An electron in a fourfold-symmetric island with 13 facets

In nm, the crystal is cut out by z ≥ 0, x ≤ 5, 2x + z ≤ 12 and x + y + 3z ≤ 21, with their images under x → −x, y → −y and x ↔ y. Bound the lowest eigenvalue λ of the continuum −∇² with hard walls, and the confinement energy 38.1λ/m meV for an effective mass of m = 0.04 electron masses.

Bounds are rounded outwards (lower ones down, upper ones up). Gaps, percentages and energies in meV come from the printed bounds.

facet | copies | corners | area | distance from (0, 0, 7/2) | copies×area/distance
z = 0 | 1 | (−5, −5, 0), (5, −5, 0), (5, 5, 0), (−5, 5, 0) | 100 | 7/2 | 200/7
x = 5 | 4 | (5, −5, 0), (5, 5, 0), (5, 5, 2), (5, −5, 2) | 20 | 5 | 16
2x + z = 12 | 4 | (5, −5, 2), (5, 5, 2), (15/4, 15/4, 9/2), (3, 0, 6), (15/4, −15/4, 9/2) | 55√5/4 | 17√5/10 | 550/17
x + y + 3z = 21 | 4 | (0, 0, 7), (3, 0, 6), (15/4, 15/4, 9/2), (0, 3, 6) | 15√11/4 | 21√11/22 | 110/7

The volume is 350/3 + 400/3 + 935/6 + 105/2 = 1375/3, and a ball of that volume has a lower level (Faber–Krahn), so λ ≥ 0.4314. A trial state that is constant on scaled copies of the surface gives λ ≤ π²Σ(area/distance)/(3×volume) ≈ π²×92.639/(3×458.33), at most 0.6650.

The section at height z has the area S = 100 for 0 ≤ z ≤ 2, 144 − 24z + z² for 2 ≤ z ≤ 9/2, −18 + 48z − 7z² for 9/2 ≤ z ≤ 6 and 882 − 252z + 18z² for 6 ≤ z ≤ 7. By Faber–Krahn in the plane it costs at least V = (2.4048255…)²π/S, so the lowest level of −f″ + Vf is a lower bound. With each slab's least V, integrate −f″ + Vf = 0.462f downwards from f(7) = 0:

down to z | largest S | V ≥ | −f′/f
6.8 | 0.7200 | 25.2 | 6.55
6.4 | 6.480 | 2.80 | 2.21
6 | 18.00 | 1.00 | 1.30
5.6 | 31.28 | 0.580 | 0.889
5.2 | 42.32 | 0.429 | 0.646
4.8 | 51.12 | 0.355 | 0.478
4.4 | 57.76 | 0.314 | 0.351
4 | 64.00 | 0.283 | 0.244
3.6 | 70.56 | 0.257 | 0.147
3.2 | 77.44 | 0.234 | 0.051
2.8 | 84.64 | 0.214 | −0.048
2.4 | 92.16 | 0.197 | −0.159
2 | 100.0 | 0.181 | −0.292
1.6 | 100.0 | 0.181 | −0.460
1.2 | 100.0 | 0.181 | −0.707
0.8 | 100.0 | 0.181 | −1.15
0.4 | 100.0 | 0.181 | −2.38
0 | 100.0 | 0.181 | −71

With no node, λ ≥ 0.462. Among states even under x → −x and y → −y, Liu's Crouzeix–Raviart bound (10562 faces) puts the first two levels above 0.491 and 1.04. Given the second, Lehmann–Goerisch turns each Ritz upper bound into a lower one, here with polynomials on 60 tetrahedra:

degree | functions | lower | upper | gap/upper | time
2 | 70 | 0.521 | 0.554 | 6.0% | 10 ms
3 | 246 | 0.5364 | 0.5375 | 0.20% | 40 ms
4 | 596 | 0.53691 | 0.53712 | 0.039% | 70 ms
6 | 2058 | 0.537018 | 0.537048 | 0.0056% | 0.3 s

With 0.537018 ≤ λ ≤ 0.537048, the energy is 511.509 to 511.539 meV, of which Faber–Krahn proves 80% and the slices 86%. The lowest level that is odd under x → −x lies in [0.93407, 0.93460], by the same method, so it is 378.16 to 378.70 meV higher.